Casimir bounds for Ni₉Cr₃ as a 12-site fragment of the face-centred cubic lattice

Sites 1, 2, 3, 5…9, 11 are Ni²⁺ (s = 1); sites 4, 10, 12 are Cr³⁺ (s = 3/2). H = Σ J Sᵢ·Sⱼ over 30 bonds (model values, cm⁻¹):
J = 12 on 1–2, 1–5, 1–7, 2–3, 2–5, 2–6, 2–7, 2–8, 3–6, 3–8, 5–6, 5–7, 5–9, 5–11, 6–8, 6–9, 6–11, 7–8, 7–11, 8–11, 9–11
J = 8 on 2–4, 4–7, 4–8, 5–10, 6–12, 7–10, 8–12, 10–11, 11–12
Bound E₀, the lowest of its 1,259,712 energies, by splitting H into solvable pieces.

Bounds, including those in the coupled state's steps, are rounded outwards (lower ones down, upper ones up). Gaps, the slack and its shares come from the printed numbers.

If H is a sum of pieces, E₀ is at least the sum of their lowest eigenvalues. S(A) sums the spins on the sites A, so S(A)² = Σ s(s+1) + 2Σ Sᵢ·Sⱼ. Two such spins of sizes a and b, coupled to c (written a ⊗ b → c), have S(A)·S(B) = [c(c+1) − a(a+1) − b(b+1)]/2. Images are under the 6 symmetries generated by (1 3)(5 6)(7 8)(10 12) and (2 5)(3 9)(4 10)(8 11).

Minimizing each bond, E₀ ≥ −21×12×1×(1 + 1) − 9×8×1×(3/2 + 1) = −684. That would need S₂·S(1,3…8) = −6×2 − 2.5 = −14.5, below its minimum −8.5.

A star is a site with some of its neighbours. A linear program shares the couplings among stars:
  4 S₂·S(1,3…8) ≥ −4×1×(15/2 + 1) = −34; likewise S₅·S(1,2,6,7,9,10,11) and S₆·S(2,3,5,8,9,11,12)
  2 S₇·S(1,2,4,5,8,10) ≥ −2×1×(7 + 1) = −16 [6 images]
  2 S₇·S(1,2,4,8,10,11) ≥ −2×1×(7 + 1) = −16 [6 images]
  2 S₂·S(1,3,4,5,7) ≥ −2×1×(11/2 + 1) = −13 [6 images]
  4 S₁·S(2,5,7) ≥ −4×1×(3 + 1) = −16; likewise S₃·S(2,6,8) and S₉·S(5,6,11)
Pairs in several pieces get their full J: 2×4 + 2×2 = 12 on 1–2, 2–5; 4 + 4×2 = 12 on 1–7, 2–7; 4 + 2×2 = 8 on 2–4; 4×2 = 8 on 4–7; 6×2 = 12 on 7–8 (and pairs equivalent by symmetry). So E₀ ≥ −3×34 − 6×16 − 6×16 − 6×13 − 3×16 = −420. No weights do better: ⟨Sᵢ·Sⱼ⟩ = −1 on 1–2, 2–5, 2–7, 7–8; −2 on 1–7; −2.5 on 2–4; −1.5 on 4–7 (and images) obeys all such inequalities at this energy. But it makes S(2,4,7,8)² = 9.75 + 2×(−2.5 − 3×1 − 2×1.5) = −7.25, below its minimum 0.75.

Adding triangles and tetrahedra:
  8 S₁·S(2,5,7) ≥ −8×1×(3 + 1) = −32; likewise S₃·S(2,6,8) and S₉·S(5,6,11)
  2 S(1,2,5,7)² ≥ 0; likewise S(2,3,6,8)² and S(5,6,9,11)²
  4 S(2,4,7,8)² ≥ 4×(1/2)×(3/2) = 3; likewise S(5,7,10,11)² and S(6,8,11,12)²
  4 S(2,5,6)² ≥ 0
  2 S(7,8,11)² ≥ 0
Pairs in several pieces get their full J: 8 + 4 = 12 on 1–2, 1–7, 2–5, 2–7, 7–8 (and pairs equivalent by symmetry). Subtract the squares' s(s+1) terms, 78×2 + 12×3.75 = 201. So E₀ ≥ −3×32 + 3×3 − 201 = −288. Bicliques such as S(2,7)·S(1,4,5,8) gain nothing.

Any state's mean energy bounds E₀ from above. A collinear state with 5, 6, 7, 8 down frustrates 1–2, 2–3, 2–4, 5–6, 5–7, 6–8, 7–8, 9–11, 10–11, 11–12 and gives −20×12 + 10×12 = −120. In a coupled state Sᵢ acts as gᵢS(A) (projection theorem), with g = 1 at first. Joining A to B adds the energy K times the product S(A)·S(B), where K = Σ J gᵢgⱼ over the bonds between them:
  Align S(1,6) to 2: g = 1/2.
  Align S(3,7,12) to 7/2: g = 2/7 for s = 1 and 3/7 for s = 3/2.
  S₉ with S₁₁, 1 ⊗ 1 → 0: product (0 − 2 − 2)/2 = −2, K = 12, energy −24.
  S(3,7,12) with S₈, 7/2 ⊗ 1 → 5/2: product (8.75 − 15.75 − 2)/2 = −4.5, K = 2×12×(2/7) + 8×(3/7) = 72/7, energy −324/7; g scales by (15.75 − 4.5)/8.75 = 9/7 and −2/7.
  S(3,7,8,12) with S₅, 5/2 ⊗ 1 → 7/2: product (15.75 − 8.75 − 2)/2 = 2.5, K = 12×(18/49) = 216/49, energy 540/49; g scales by (8.75 + 2.5)/15.75 = 5/7 and 2/7.
  S(3,5,7,8,12) with S₁₀, 7/2 ⊗ 3/2 → 2: product (6 − 15.75 − 3.75)/2 = −6.75, K = 8×(2/7) + 8×(90/343) = 1504/343, energy < −29.597; g scales by (15.75 − 6.75)/6 = 3/2 and −1/2.
  S(1,6) with S(3,5,7,8,10,12), 2 ⊗ 2 → 1: product (2 − 6 − 6)/2 = −5, K = 2×12×(3/7)×(1/2) + 2×12×(135/343)×(1/2) + 12×(−15/49)×(1/2) + 8×(1/2)×(405/686) = 3564/343, energy < −51.953; g scales by 1/2 and 1/2.
  S(1,3,5,6,7,8,10,12) with S₄, 1 ⊗ 3/2 → 5/2: product (8.75 − 2 − 3.75)/2 = 1.5, K = 8×(135/686) + 8×(−15/98) = 120/343, energy 180/343; g scales by (2 + 1.5)/8.75 = 2/5 and 3/5.
  S(1,3…8,10,12) with S₂, 5/2 ⊗ 1 → 3/2: product (3.75 − 8.75 − 2)/2 = −3.5, K = 2×12×(1/10) + 2×12×(27/343) + 8×(3/5) + 12×(3/35) + 12×(−3/49) = 16092/1715, energy −8046/245.
So E₀ ≤ −24 − 324/7 + 540/49 − 29.597 − 51.953 + 180/343 − 8046/245 < −173.13, with S = 3/2 carried by S(1…8,10,12).

method | certified E₀ | relative gap to −198.20
30 bonds | ≥ −684.00 | 245%
+ 744 stars | ≥ −420.00 | 112%
+ 32 triangles and tetrahedra | ≥ −288.00 | 45%
+ 108 bicliques | ≥ −288.00 | 45%
+ mixtures of S(A)², S(B)², S(A)·S(B) on pairs, ≤ 6 connected sites, stars or bicliques (0.2 s) | ≥ −226.94 | 15%
SDP, ⟨O†O⟩ ≥ 0 for O linear in the spins (16 moments, <0.1 s) | ≥ −275.73 | 39%
SDP, O quadratic (426 moments, 0.6 s) | ≥ −206.08 | 4.0%
collinear | ≤ −120.00 | 39%
coupled | ≤ −173.13 | 13%
matrix-product state (80 multiplets kept, S = 1/2, 3 s) | ≤ −198.20 | 0

Uncertified ⟨Sᵢ·Sⱼ⟩, averaged over images, in the matrix-product state (coupled state in brackets): −0.64 (−0.45) on 1–2, −1.29 (−1.42) on 1–7, −1.80 (−1.83) on 2–4, −0.63 (−0.57) on 2–5, 0.35 (0.27) on 2–7, −0.89 (−0.61) on 4–7, −0.63 (−0.43) on 7–8. The last split's slack, −198.2 + 288 = 89.8, divides among its pieces by how far their means in that state (from unrounded correlations) exceed their minima:
piece | mean | minimum | share with images
8 S₁·S(2,5,7) | −20.5 | −32 | 38%
4 S(2,4,7,8)² | 11.0 | 3 | 27%
2 S(1,2,5,7)² | 6.0 | 0 | 20%
4 S(2,5,6)² | 8.9 | 0 | 10%
2 S(7,8,11)² | 4.5 | 0 | 5%